A correlation in the three-state Potts model with couplings of both signs on the star (3.12.12) lattice with two types of bond

The infinite star (3.12.12) lattice has sites A to F in each cell (x,y). With a bare letter meaning cell 0, the bonds of type 1 are the translates of A–B, A–C, B–C, D–E, D–F and E–F; those of type 2 are the translates of A–F(0,−1), B–E(−1,0) and C–D. Each site has one of the colours a, b, c, and δᵢⱼ is 1 for equal colours and 0 otherwise. The Boltzmann weight has a factor (2/3)^δᵢⱼ for each bond of type 1 and 10^δᵢⱼ for each bond of type 2. Bound ⟨δᵢⱼ⟩ on sites A and B, averaged over the lattice's symmetries, in any periodic Gibbs state.

Bounds are rounded outwards (lower ones down, upper ones up), and the gaps between them come from the printed numbers.

Averaging over lattice symmetries and permuting the colours keeps a state Gibbs. In a Gibbs state any finite set of free sites has Boltzmann probabilities given its boundary (the Dobrushin–Lanford–Ruelle equations), but the boundary's distribution is unknown. So any quantity's average lies between its least and greatest conditional mean, and terms that average to zero by symmetry may be added to it first. The tables give these conditional means, with one boundary state for each distinct row of means, and in each ⟨X⟩ is the wanted average.

Let site 0 = A be free, with the boundary 1 = B, 2 = C, 3 = F(0,−1). Take X = (δ₀₁ + δ₀₂)/2 and Y = δ₁₂. By symmetry ⟨X⟩ = ⟨Y⟩.
boundary | odds a:b:c | X | Y | X − (1/34)(X − Y) | X + (1/3)(X − Y)
aaa | 40:9:9 | 20/29 | 1 | 0.699 | 0.586
aab | 4:90:9 | 4/103 | 1 | 0.067 | −0.282
aba | 20:2:3 | 11/25 | 0 | 0.427 | 44/75
abc | 1:1:15 | 1/17 | 0 | 33/578 | 0.078
X − (1/34)(X − Y) is least at abc, so ⟨X⟩ ≥ 33/578. X + (1/3)(X − Y) is greatest at aba, so ⟨X⟩ ≤ 44/75.

Let sites 0 = F(0,−1) and 1 = A be free, with the boundary 2 = D(0,−1), 3 = E(0,−1), 4 = B, 5 = C. Take X = (δ₀₂ + δ₀₃ + δ₁₄ + δ₁₅)/4 and Y = (δ₂₃ + δ₄₅)/2. By symmetry ⟨X⟩ = ⟨Y⟩.
boundary | X | Y | X − (3/25)(X − Y) | X − (1/33)(X − Y)
aaaa | 0.111 | 1 | 0.218 | 0.138
aaab | 0.207 | 1/2 | 0.242 | 0.216
aabb | 0.2214 | 1 | 0.315 | 0.245
aabc | 171/586 | 1/2 | 0.317 | 0.29812
abab | 25/101 | 0 | 22/101 | 0.240
abac | 59/193 | 0 | 0.269 | 0.296
X − (3/25)(X − Y) is least at abab, so ⟨X⟩ ≥ 22/101. X − (1/33)(X − Y) is greatest at aabc, so ⟨X⟩ ≤ 0.2982.

Let sites 0 = E(−1,0), 1 = A and 2 = B be free, with the boundary 3 = D(−1,0), 4 = F(−1,0), 5 = C, 6 = F(0,−1). Take X = δ₀₃, Y = (δ₀₄ + δ₁₂ + δ₁₅ + δ₂₅ + δ₃₄)/5, V = δ₂₃ and W = δ₂₆. By symmetry ⟨X⟩ = ⟨Y⟩ and ⟨V⟩ = ⟨W⟩.
boundary | X | Y | V | W | X − (1/3)(X − Y) − (2/5)(V − W) | X − (3/11)(X − Y) − (1/3)(V − W)
aaaa | 0.1213 | 0.4383 | 0.1268 | 0.1268 | 0.227 | 0.208
aaab | 0.156 | 0.342 | 116/647 | 225/647 | 0.285 | 0.263
aaba | 0.168 | 0.349 | 0.198 | 0.198 | 0.228 | 0.217
aabb | 0.2151 | 0.4934 | 0.2709 | 0.2480 | 0.299 | 0.283
aabc | 0.224715 | 0.390895 | 0.285609 | 0.372942 | 0.315 | 0.29915
abaa | 0.199 | 0.294 | 116/647 | 116/647 | 0.231 | 0.225
abab | 0.24468 | 0.16288 | 0.24317 | 0.26559 | 0.22638 | 0.230
abac | 0.2534 | 0.1972 | 103/409 | 153/409 | 0.284 | 0.279
abba | 0.261 | 0.160 | 0.266 | 0.266 | 0.227 | 0.233
abbb | 0.320 | 0.270 | 225/647 | 116/647 | 0.236 | 0.250
abbc | 0.341 | 0.180 | 153/409 | 153/409 | 0.287 | 0.297
abca | 0.2724 | 0.2010 | 0.2774 | 0.2774 | 0.249 | 0.253
abcb | 0.344 | 0.187 | 0.377 | 0.277 | 0.252 | 0.268
abcc | 0.3411 | 0.3220 | 0.3702 | 0.2596 | 0.290 | 0.299
X − (1/3)(X − Y) − (2/5)(V − W) is least at abab, so ⟨X⟩ ≥ 0.2263. X − (3/11)(X − Y) − (1/3)(V − W) is greatest at aabc, so ⟨X⟩ ≤ 0.2992.

Using every such identity gives a linear program for the boundary states' probabilities. Each row below adds one set of free sites, which replaces any that it contains. Gaps are relative to |⟨δᵢⱼ⟩ − 1/3|, the distance from random states, which is 0.0742 at the last row's midpoint.
region added | unknowns | ⟨δᵢⱼ⟩ ≥ | ⟨δᵢⱼ⟩ ≤ | gap | time
each single site | 4 | 0.057 | 0.587 | 714% | <0.01 s
A, B | 4 | 0.105 | 0.556 | 608% | <0.01 s
F(0,−1), A | 12 | 0.217 | 0.298 | 109% | 0.01 s
A, B, C | 11 | 0.217 | 0.298 | 109% | <0.01 s
E(−1,0), A, B | 17 | 0.228 | 0.287 | 80% | 0.03 s
A, B, C, D | 10 | 0.228 | 0.286 | 78% | 0.01 s
D(−1,0), E(−1,0), A, B, C | 14 | 0.236 | 0.282 | 62% | 0.05 s
D(−1,0), E(−1,0), F(−1,0), A, B, C | 8 | 0.236 | 0.280 | 59% | 0.02 s
D(0,−1), E(0,−1), F(0,−1), A(1,−1), B(1,−1), C(1,−1), A | 41 | 0.2552 | 0.2639 | 12% | 1 s
E(0,−1), F(0,−1), A(1,−1), B(1,−1), C(1,−1), A, B, C | 66 | 0.2559 | 0.2624 | 8.8% | 5 s

In row 8, the range is [0.180, 0.285] from one region and its own symmetries alone, the same with identities between single sites and [0.236, 0.280] with those between pairs. With the weight (2/3)^(δᵢⱼ) changed to w^(δᵢⱼ), row 8 gives [0.135, 0.212] at w = 1/3, [0.189, 0.250] at w = 1/2, [0.273, 0.303] at w = 4/5 and [0.295, 0.314] at w = 7/8.